H₅⁴⁺ as a bow tie, lowest π state: a lower bound from the local energy of a combination of Slater functions

An electron moves around these fixed nuclei, with positions (x, y, z) in bohr:
  1: charge 1 at (0, 0, 0)
  2: charge 1 at (1.57, 0.72, 0)
  3: charge 1 at (1.57, −0.72, 0)
  4: charge 1 at (−1.57, 0.72, 0)
  5: charge 1 at (−1.57, −0.72, 0)
E is the lowest level that is odd in z. In atomic units, without the constant repulsion between the nuclei, H = −∇²/2 + V, where V is the sum over the nuclei of −(charge)/(distance from the nucleus). The lowest such state is χ = z times a positive function, as it has no nodes beyond those that its symmetry forces. Since ∇²χ = 0, ∇²(χf) = χΔf, where Δf = ∇²f + 2∇χ·∇f/χ.
A variational calculation with many Gaussians gives E ≈ −1.6195 (computed). The task is to prove a lower bound without a basis set.

Terms that are alike share a coefficient, and are written as sums:
  Σ is over all the nuclei
  Σ_A is over nucleus 1
  Σ_K is over the pairs (2, 3) and (4, 5), 1.4 apart
  Σ_L is over the pairs (1, 2), (1, 3), (1, 4) and (1, 5), 1.7 apart
Inside a sum, a is the electron's distance from the first nucleus and b from the second. So |∇a| = 1 and Δa = 4/a, and c = ∇a·∇b is the cosine of the angle between the directions to the two nuclei. Also r² = x² + y² + z².

For a positive function P, which may have cusps but no kink across a surface, the local energy of φ = χP is
  W = Hφ/φ = V − ΔP/(2P).
For any state ψ of this symmetry, integration by parts gives ⟨ψ|H − W|ψ⟩ = ∫|∇ψ − ψ∇φ/φ|²/2 ≥ 0, so E ≥ inf W (Barta's inequality). If P is a linear combination of fixed functions, W ≥ a given bound is one linear constraint on the coefficients for each point, so the best bound comes from linear programs, and needs no integrals. Only a few constraints are active. Adding a multiple of f to P changes W at the rate ((V − W)f − Δf/2)/P. The sum of these rates, weighted by the active constraints' Lagrange multipliers, is the rate at which the best bound starts to change, so it gives the coefficient's sign. The exception is an f that outgrows P far away, as a negative coefficient would then make P negative. Limits are for ε → 0⁺. Where W diverges, the constraint is that its leading coefficient is not negative, and the rates are those of that coefficient. The rates use the printed coefficients. Multipliers and optimized values are only computed. The multipliers add up to 1, apart from those where W diverges, and negligible ones are left out. “Proved” means that P > 0 and W ≥ the bound were verified for all configurations by interval arithmetic on boxes, with 1/r as a coordinate far away, and with each pole bounded through its coefficient. Proved bounds are rounded down, and the gaps and their percentages come from the bounds and E as printed.

Far away, W tends to −k²/2 if P falls off as exp(−kr), so the bound can only approach E if k ≤ √(−2E) ≈ 1.80. Start with equal orbitals on all the nuclei, P = Σ(exp(−1.6a)). At a nucleus, W has a pole with coefficient 3.2/P minus the charge. For one nucleus of each kind:
  nucleus 1: P ≈ 1.252, coefficient 1.556
  nucleus 2: P ≈ 1.173, coefficient 1.728
No pole is negative, and E ≥ −1.96 is proved, which leaves a gap of 0.34 to the computed E. W is lowest at (0.7, 0, 1.1), 1.3 from nucleus 1, which is constraint (1).

Each new term comes from a scan of simple ones, with exponents and constants sized from the variational calculation. Every candidate in turn is added, with all the coefficients roughly optimized, and is set aside if that fails or makes them very large. One of the rest is picked by how close its bound comes to the computed E, with a penalty for a long formula. The other candidates shown are sampled afterwards, favouring those that gain, but leaving out any that beat it or nearly tie. Pairs of the candidates shown are tried too, though some may be skipped. A pair is kept only if it looks clearly better than those tried that include the term picked and have no tiny coefficient. The search also tries dropping a term that it added earlier. These tries are reported only when they are adopted.

Round 1. About 70 candidates are tried for a term βf, including these:
  f = Σ_A(exp(−1.6a)), Δf = Σ_A((2.56 − 6.4/a) exp(−1.6a)).
  f = Σ_L(exp(−0.8a − 0.8b)), Δf = Σ_L((−3.2/a − 3.2/b + 1.28(1 + c)) exp(−0.8a − 0.8b)).
  f = z² exp(−3√(3 + r²)), Δf = (6 + 9r²z²/(3 + r²) + 3r²z²/((3 + r²)√(3 + r²)) − 27z²/√(3 + r²)) exp(−3√(3 + r²)).
  f = r² exp(−1.6√(3 + r²)), Δf = (10 + 2.56r⁴/(3 + r²) + 1.6r⁴/((3 + r²)√(3 + r²)) − 14.4r²/√(3 + r²)) exp(−1.6√(3 + r²)). It outgrows P far away, so β ≥ 0.
  f = Σ_L(exp(−1.6a)/(5 + b)), Δf = Σ_L((−6.4/(a(5 + b)) + 2.56/(5 + b) − 4/(b(5 + b)²) + 3.2c/(5 + b)² + 2/(5 + b)³) exp(−1.6a)).
  f = Σ_L(exp(−0.32a − 1.28b)), Δf = Σ_L((−1.28/a − 5.12/b + 0.1024(17 + 8c)) exp(−0.32a − 1.28b)).
  f = Σ_L(b exp(−1.6a)), Δf = Σ_L((4/b − 6.4b/a + 2.56b − 3.2c) exp(−1.6a)). It outgrows P far away, so β ≥ 0.
With all the coefficients optimized again:
  f | rate at (1) | best β | bound
  Σ_A(exp(−1.6a)) | 0.13 | 0.66 | −1.92
  Σ_L(exp(−0.8a − 0.8b)) | 0.32 | 14 | −1.75
  z² exp(−3√(3 + r²)) | 0.0059 | no gain (meaning under about 1% of what is left to gain)
  r² exp(−1.6√(3 + r²)) | −0.18 | no gain
  Σ_L(exp(−1.6a)/(5 + b)) | 0.077 | 2.5 | −1.89
  Σ_L(exp(−0.32a − 1.28b)) | 0.074 | no gain
  Σ_L(b exp(−1.6a)) | 0.91 | 0.010 | −1.95
Keep Σ_L(exp(−0.8a − 0.8b)), so that P = Σ(exp(−1.6a)) + β Σ_L(exp(−0.8a − 0.8b)).
With β = 14, E ≥ −1.749 is proved, which leaves a gap of 0.13.
At the optimum, the active constraints are:
  (1) (0, 0, 1.9), 1.9 from nucleus 1: multiplier 0.89
  (2) (2.1, 0, 0), 0.89 from nuclei 2 and 3: multiplier 0.11

Round 2. About 60 candidates are tried for a term γf, including these:
  f = Σ_L(ab exp(−2a − 2b)), Δf = Σ_L((4a/b + 4b/a − 12a − 12b + 2c + 8ab − 4ac − 4bc + 8abc) exp(−2a − 2b)).
  f = Σ_A(a exp(−3a)), Δf = Σ_A((4/a − 18 + 9a) exp(−3a)).
  f = Σ_L(b² exp(−1.6a)), Δf = Σ_L((10 − 6.4b²/a + 2.56b² − 6.4bc) exp(−1.6a)). It outgrows P far away, so γ ≥ 0.
  f = Σ_A(a exp(−1.6a)), Δf = Σ_A((4/a − 9.6 + 2.56a) exp(−1.6a)). It outgrows P far away, so γ ≥ 0.
With all the coefficients optimized again:
  f | rates at (1), (2) | weighted sum | best γ | bound
  Σ_L(ab exp(−2a − 2b)) | −0.0022, 0.00073 | −0.0019 | −11 | −1.711
  Σ_A(a exp(−3a)) | −0.0025, −0.0025 | −0.0025 | −12 | −1.719
  Σ_L(b² exp(−1.6a)) | 0.17, −0.32 | 0.12 | 0.13 | −1.727
  Σ_A(a exp(−1.6a)) | 0.019, −0.021 | 0.015 | 1.5 | −1.705
Keep Σ_A(a exp(−1.6a)), so that P = Σ(exp(−1.6a)) + β Σ_L(exp(−0.8a − 0.8b)) + γ Σ_A(a exp(−1.6a)).
With γ = 1.5 and β = 5, E ≥ −1.706 is proved, which leaves a gap of 0.087.
At the optimum, the active constraints are:
  (1) (1.6, 0, 1.1), 1.3 from nuclei 2 and 3: multiplier 0.66
  (2) (0, 0, 1.8), 1.8 from nucleus 1: multiplier 0.34

Round 3. About 60 candidates are tried for a term δf, including these:
  f = Σ_K((a − b)² exp(−0.8a − 0.8b)), Δf = Σ_K((8(a − b)/a − 3.2(a − b)²/a − 8(a − b)/b − 3.2(a − b)²/b + 4(1 − c) + 1.28(1 + c)(a − b)²) exp(−0.8a − 0.8b)).
  f = Σ_K(b exp(−1.6a) + a exp(−1.6b)), Δf = Σ_K((4/b − 6.4b/a + 2.56b − 3.2c) exp(−1.6a) + (4/a − 6.4a/b + 2.56a − 3.2c) exp(−1.6b)).
  f = Σ_K(b² exp(−1.6a) + a² exp(−1.6b)), Δf = Σ_K((10 − 6.4b²/a + 2.56b² − 6.4bc) exp(−1.6a) + (10 − 6.4a²/b + 2.56a² − 6.4ac) exp(−1.6b)). It outgrows P far away, so δ ≥ 0.
  f = exp(−1.6√(10 + r²)), Δf = (2.56r²/(10 + r²) + 1.6r²/((10 + r²)√(10 + r²)) − 8/√(10 + r²)) exp(−1.6√(10 + r²)).
  f = Σ_K((a − b) exp(−1.6a) + (b − a) exp(−1.6b)), Δf = Σ_K((4/a − 4/b − 9.6 + 6.4b/a + 2.56a − 2.56b + 3.2c) exp(−1.6a) + (−4/a + 4/b − 9.6 + 6.4a/b − 2.56a + 2.56b + 3.2c) exp(−1.6b)).
  f = Σ_L(a² exp(−1.6b)), Δf = Σ_L((10 − 6.4a²/b + 2.56a² − 6.4ac) exp(−1.6b)). It outgrows P far away, so δ ≥ 0.
  f = Σ_L(exp(−1.28a − 0.32b)), Δf = Σ_L((−5.12/a − 1.28/b + 0.1024(17 + 8c)) exp(−1.28a − 0.32b)).
With all the coefficients optimized again:
  f | rates at (1), (2) | weighted sum | best δ | bound
  Σ_K((a − b)² exp(−0.8a − 0.8b)) | −0.11, −0.013 | −0.077 | −0.65 | −1.681
  Σ_K(b exp(−1.6a) + a exp(−1.6b)) | −0.13, −0.048 | −0.10 | −0.071 | −1.700
  Σ_K(b² exp(−1.6a) + a² exp(−1.6b)) | −0.61, −0.092 | −0.43 | no gain
  exp(−1.6√(10 + r²)) | −0.00050, 0.00089 | −0.000027 | no gain
  Σ_K((a − b) exp(−1.6a) + (b − a) exp(−1.6b)) | 0.18, 0.021 | 0.13 | 0.35 | −1.683
  Σ_L(a² exp(−1.6b)) | −0.22, −0.18 | −0.21 | no gain
  Σ_L(exp(−1.28a − 0.32b)) | −0.044, 0.011 | −0.025 | −0.37 | −1.696
Keep Σ_K((a − b)² exp(−0.8a − 0.8b)), so that P = Σ(exp(−1.6a)) + β Σ_L(exp(−0.8a − 0.8b)) + γ Σ_A(a exp(−1.6a)) + δ Σ_K((a − b)² exp(−0.8a − 0.8b)).
With δ = −0.6, γ = 3.5 and β = 9, E ≥ −1.683 is proved, which leaves a gap of 0.064.
At the optimum, the active constraints are:
  (1) (0, 1.9, 0), 1.9 from nucleus 1: multiplier 0.84
  (2) (1.9, 0.5, 0.9), 0.98 from nucleus 2: multiplier 0.16
  (3) (ε, 0, 0), on nucleus 1: the coefficient of 1/ε in W, multiplier 0.029

Round 4. So far k = 1.6. Try other values in P = Σ(exp(−ka)) + β Σ_L(exp(−0.5ka − 0.5kb)) + γ Σ_A(a exp(−ka)) + δ Σ_K((a − b)² exp(−0.5ka − 0.5kb)), optimizing the coefficients for each:
  k = 1.2: −1.978
  k = 1.4: −1.711
  k = 1.5: −1.685
  k = 1.6: −1.681
  k = 1.7: −1.717
So k stays at 1.6.

Round 5. About 60 candidates are tried for a term ηf, including these:
  f = Σ_A(exp(−1.6a)).
  f = Σ_A(a exp(−3a)).
  f = z² exp(−3√(3 + r²)).
  f = Σ_A(exp(−1.6a)/(2 + a)), Δf = Σ_A((−6.4/(a(2 + a)) + 2.56/(2 + a) − 4/(a(2 + a)²) + 3.2/(2 + a)² + 2/(2 + a)³) exp(−1.6a)).
  f = Σ_L((a + b) exp(−0.8a − 0.8b)), Δf = Σ_L((4/a − 3.2(a + b)/a + 4/b − 3.2(a + b)/b − 3.2(1 + c) + 1.28(1 + c)(a + b)) exp(−0.8a − 0.8b)).
With all the coefficients optimized again:
  f | rates at (1), (2), (3) | weighted sum | best η | bound
  Σ_A(exp(−1.6a)) | −0.0034, −0.013, 0.21 | 0.0012 | no gain
  Σ_A(a exp(−3a)) | −0.0033, −0.0031, −0.19 | −0.0088 | −5.2 | −1.657
  z² exp(−3√(3 + r²)) | −0.00084, −0.00030, 0 | −0.00075 | −6.8 | −1.676
  Σ_A(exp(−1.6a)/(2 + a)) | −0.0024, −0.0040, 0.15 | 0.0017 | 0.55 | −1.681
  Σ_L((a + b) exp(−0.8a − 0.8b)) | 0.043, −0.030, −0.10 | 0.028 | 0.29 | −1.676
Keep Σ_A(a exp(−3a)), so that P = Σ(exp(−1.6a)) + β Σ_L(exp(−0.8a − 0.8b)) + γ Σ_A(a exp(−1.6a)) + δ Σ_K((a − b)² exp(−0.8a − 0.8b)) + η Σ_A(a exp(−3a)).
With η = −5, δ = −0.6, γ = 3.5 and β = 6.6, E ≥ −1.658 is proved, which leaves a gap of 0.039.
At the optimum, the active constraints are:
  (1) (0, 1.8, 0), 1.8 from nucleus 1: multiplier 0.6
  (2) (1.7, 0.6, 1.1), 1.1 from nucleus 2: multiplier 0.32
  (3) (0, 0, 0.7), 0.70 from nucleus 1: multiplier 0.08

Round 6. About 60 candidates are tried for a term ζf, including these:
  f = Σ_L(exp(−0.8a − 1.6b)), Δf = Σ_L((−3.2/a − 6.4/b + 3.2 + 2.56c) exp(−0.8a − 1.6b)).
  f = Σ_L(exp(−1.5a − 1.5b)), Δf = Σ_L((−6/a − 6/b + 4.5 + 4.5c) exp(−1.5a − 1.5b)).
  f = Σ_K((a² − b²) exp(−3a) + (b² − a²) exp(−3b)), Δf = Σ_K((−24a + 12b²/a + 9a² − 9b² + 12bc) exp(−3a) + (12a²/b − 24b − 9a² + 12ac + 9b²) exp(−3b)).
  f = Σ_L(b exp(−1.6a)).
  f = Σ_K(exp(−0.8a − 1.6b) + exp(−1.6a − 0.8b)), Δf = Σ_K((−3.2/a − 6.4/b + 3.2 + 2.56c) exp(−0.8a − 1.6b) + (−6.4/a − 3.2/b + 3.2 + 2.56c) exp(−1.6a − 0.8b)).
  f = Σ_L(a² exp(−1.6b)). It outgrows P far away, so ζ ≥ 0.
One more from the sample is left out, because its weighted sum of rates is unreliable.
With all the coefficients optimized again:
  f | rates at (1), (2), (3) | weighted sum | best ζ | bound
  Σ_L(exp(−0.8a − 1.6b)) | −0.0098, 0.0026, 0.000043 | −0.0050 | −1.4 | −1.652
  Σ_L(exp(−1.5a − 1.5b)) | −0.0072, −0.0054, 0.018 | −0.0046 | −3.6 | −1.645
  Σ_K((a² − b²) exp(−3a) + (b² − a²) exp(−3b)) | 0.023, 0.035, 0.012 | 0.026 | 0.039 | −1.656
  Σ_L(b exp(−1.6a)) | −0.00457, −0.128, 0.633 | 0.0069 | no gain
  Σ_K(exp(−0.8a − 1.6b) + exp(−1.6a − 0.8b)) | −0.011, 0.020, −0.020 | −0.0018 | no gain
  Σ_L(a² exp(−1.6b)) | −0.20, 0.14, −0.23 | −0.094 | no gain
Keep Σ_L(exp(−1.5a − 1.5b)), so that P = Σ(exp(−1.6a)) + β Σ_L(exp(−0.8a − 0.8b)) + γ Σ_A(a exp(−1.6a)) + δ Σ_K((a − b)² exp(−0.8a − 0.8b)) + η Σ_A(a exp(−3a)) + ζ Σ_L(exp(−1.5a − 1.5b)).
With ζ = −4, η = −6, δ = −0.55, γ = 3.1 and β = 9.6, E ≥ −1.646 is proved, which leaves a gap of 0.027.

In all, P = Σ(exp(−1.6a)) + 9.6 Σ_L(exp(−0.8a − 0.8b)) + 3.1 Σ_A(a exp(−1.6a)) − 0.55 Σ_K((a − b)² exp(−0.8a − 0.8b)) − 6 Σ_A(a exp(−3a)) − 4 Σ_L(exp(−1.5a − 1.5b))
gives E ≥ −1.646. The gap is 1.6% of the binding energy, −E.